Grand potential of free fermions on a two-dimensional net with coordination 6 and 7 at T = 1/2

The infinite net has sites A, B and C in each cell (r₁,r₂). The bonds are A–A(0,1), A–B, A–B(1,0), A–B(1,−1), A–C, A–C(0,−1), B–C, B–C(−1,0), B–C(0,−1), C–C(0,1) and their translates, where a bare letter means cell 0. Spinless fermions hop with the one-particle matrix h, whose elements are −1 on every bond, with site energies 1 measured from the chemical potential. With Boltzmann's constant 1, bound W = 1/2 − T ln 2 − Ω, where Ω is the grand potential per site.

Bounds are rounded outwards (lower ones down, upper ones up), and the gaps between them come from the printed numbers.

Over h's eigenvalues ε, Ω = ⟨ε⟩/2 − T⟨ln 2cosh(ε/2T)⟩. So W is the mean of g(x) = (1/2) ln cosh(√x) over the spectrum of x = h². As a sum of T ln(1 + x/ν²) over Matsubara frequencies ν, g has derivatives of alternating sign. The largest absolute row sum of h is 8, so x ≤ 64.

Summing the squares in a row of hᵏ gives the diagonal of h²ᵏ.
At A and C, h²: 8×1² = 8; h⁴: 8² + 7×2² + 11×1² = 103; h⁶: 2×16² + 15² + 2×14² + 2×12² + 6×4² + 18×3² + 9×2² + 5×1² = 1716.
At B, h²: 7×1² = 7; h⁴: 7² + 10×2² + 4×1² = 93; h⁶: 2×15² + 4×14² + 7² + 4×4² + 16×3² + 10×2² + 4×1² = 1535; h⁸: 93² + 4×40² + 4×39² + 2×36² + 4×27² + 4×18² + 4×12² + 4×9² + 6×8² + 12×7² + 4×6² + 4×5² + 14×4² + 2×2² + 4×1² = 30289.

For k = 0, 1, …, the moments mₖ = ⟨xᵏ⟩ begin 1, 23/3, 299/3, 4967/3, 100283/3, 778581, 59707547/3, 1615900603/3. The means of (64 − x)xᵏ begin 169/3, 391, 4723, 72535, 4082369/3, 89780005/3.

A Gauss, Radau or Lobatto rule replaces the spectrum by a few weighted nodes with the same moments up to order K, fixing none, one or both ends of x's range as nodes. The others are the roots of a polynomial that is orthogonal under the weight which vanishes at those ends. The rule integrates a Hermite interpolant of g, whose remainder has one sign, so rules with a node at 0 give lower bounds and the others upper bounds.
K = 1: Lobatto gives (169/192) g(0) + (23/192) g(64), so W ≥ 0.437.
   Gauss gives g(23/3), so W ≤ 1.040.
K = 2: Radau gives (16/39) g(0) + (23/39) g(13), so W ≥ 0.859.
   Radau gives 0.9873 g(1173/169) + 0.01272 g(64) ≈ 0.9609 + 0.0465, so W ≤ 1.008.
K = 3: Lobatto gives 0.37444 g(0) + 0.62344 g(4723/391) + 0.0021243 g(64) ≈ 0 + 0.8676 + 0.0078, so W ≥ 0.875.
   Gauss, from the roots of 46x² − 1003x + 3105, gives 0.7257 g(3.736) + 0.27426 g(18.069) ≈ 0.4574 + 0.4879, so W ≤ 0.946.
K = 4: Radau, from the roots of 345x² − 11408x + 73799, gives 0.2808 g(0) + 0.6335 g(8.824) + 0.08566 g(24.24) ≈ 0 + 0.722 + 0.181, so W ≥ 0.903.
   Radau, from the roots of 42443x² − 839792x + 2270421, gives 0.6689 g(3.231) + 0.33058 g(16.555) + 0.0005080 g(64) ≈ 0.3784 + 0.5580 + 0.0019, so W ≤ 0.939.
K = 5: Lobatto, from the roots of x² − 31.2969x + 192.533, gives 0.2704 g(0) + 0.6242 g(8.414) + 0.1053 g(22.88) + 8.540×10⁻⁵ g(64) ≈ 0 + 0.690 + 0.215 + 0.0003, so W ≥ 0.905.
   Gauss, from the roots of 69939x³ − 2785358x² + 25267760x − 31907817, gives 0.4411 g(1.502) + 0.51204 g(11.196) + 0.04687 g(27.13) ≈ 0.1357 + 0.6795 + 0.1058, so W ≤ 0.921.

Gaps are relative to the last row's midpoint, W ≈ 0.915, and some odd K are skipped.
K | W ≥ | W ≤ | gap/W
6 | 0.9119 | 0.9198 | 0.86%
7 | 0.9124 | 0.9164 | 0.44%
8 | 0.9139 | 0.9161 | 0.24%
10 | 0.91460 | 0.91516 | 0.061%
12 | 0.91475 | 0.91492 | 0.019%
14 | 0.914795 | 0.914842 | 0.0051%
16 | 0.914807 | 0.914822 | 0.0016%
18 | 0.9148114 | 0.9148156 | 0.00046%
20 | 0.9148126 | 0.9148140 | 0.00015%
These rules and 20 exact moments took 0.3 s. The high-temperature series begins 23/12 − 299/72 + 4967/270 − 1704811/15120 ≈ −96.59, with growing terms. Over a range of T, K = 8 gives:
T | W ≥ | W ≤
2 | 0.427497 | 0.427498
1 | 0.686947 | 0.686987
1/2 | 0.9139 | 0.9161
1/4 | 1.051 | 1.065
1/8 | 1.121 | 1.149

Now reverse the hopping's sign on the A–B(1,0) bonds.
At A, h²: 8×1² = 8; h⁴: 8² + 4² + 8×2² + 11×1² = 123; h⁶: 2×20² + 4×16² + 13² + 6² + 3×5² + 4² + 12×3² + 11×2² + 8×1² = 2280.
At B, h²: 7×1² = 7; h⁴: 7² + 4² + 7×2² + 4×1² = 97; h⁶: 2×16² + 2×15² + 13² + 12² + 10² + 2×8² + 5² + 2×4² + 7×3² + 8×2² + 12×1² = 1667.
At C, h²: 8×1² = 8; h⁴: 8² + 5×2² + 11×1² = 95; h⁶: 16² + 15² + 2×14² + 12² + 10² + 8² + 6² + 4² + 7×3² + 11×2² + 16×1² = 1356.
The moments become 1, 23/3, 105, 5303/3, 33641, 696061, …, first differing at m₂. With the same K for both models, it takes K = 6 to prove that this raises Ω, by W ≤ 0.9054 against the old bound, W ≥ 0.9119.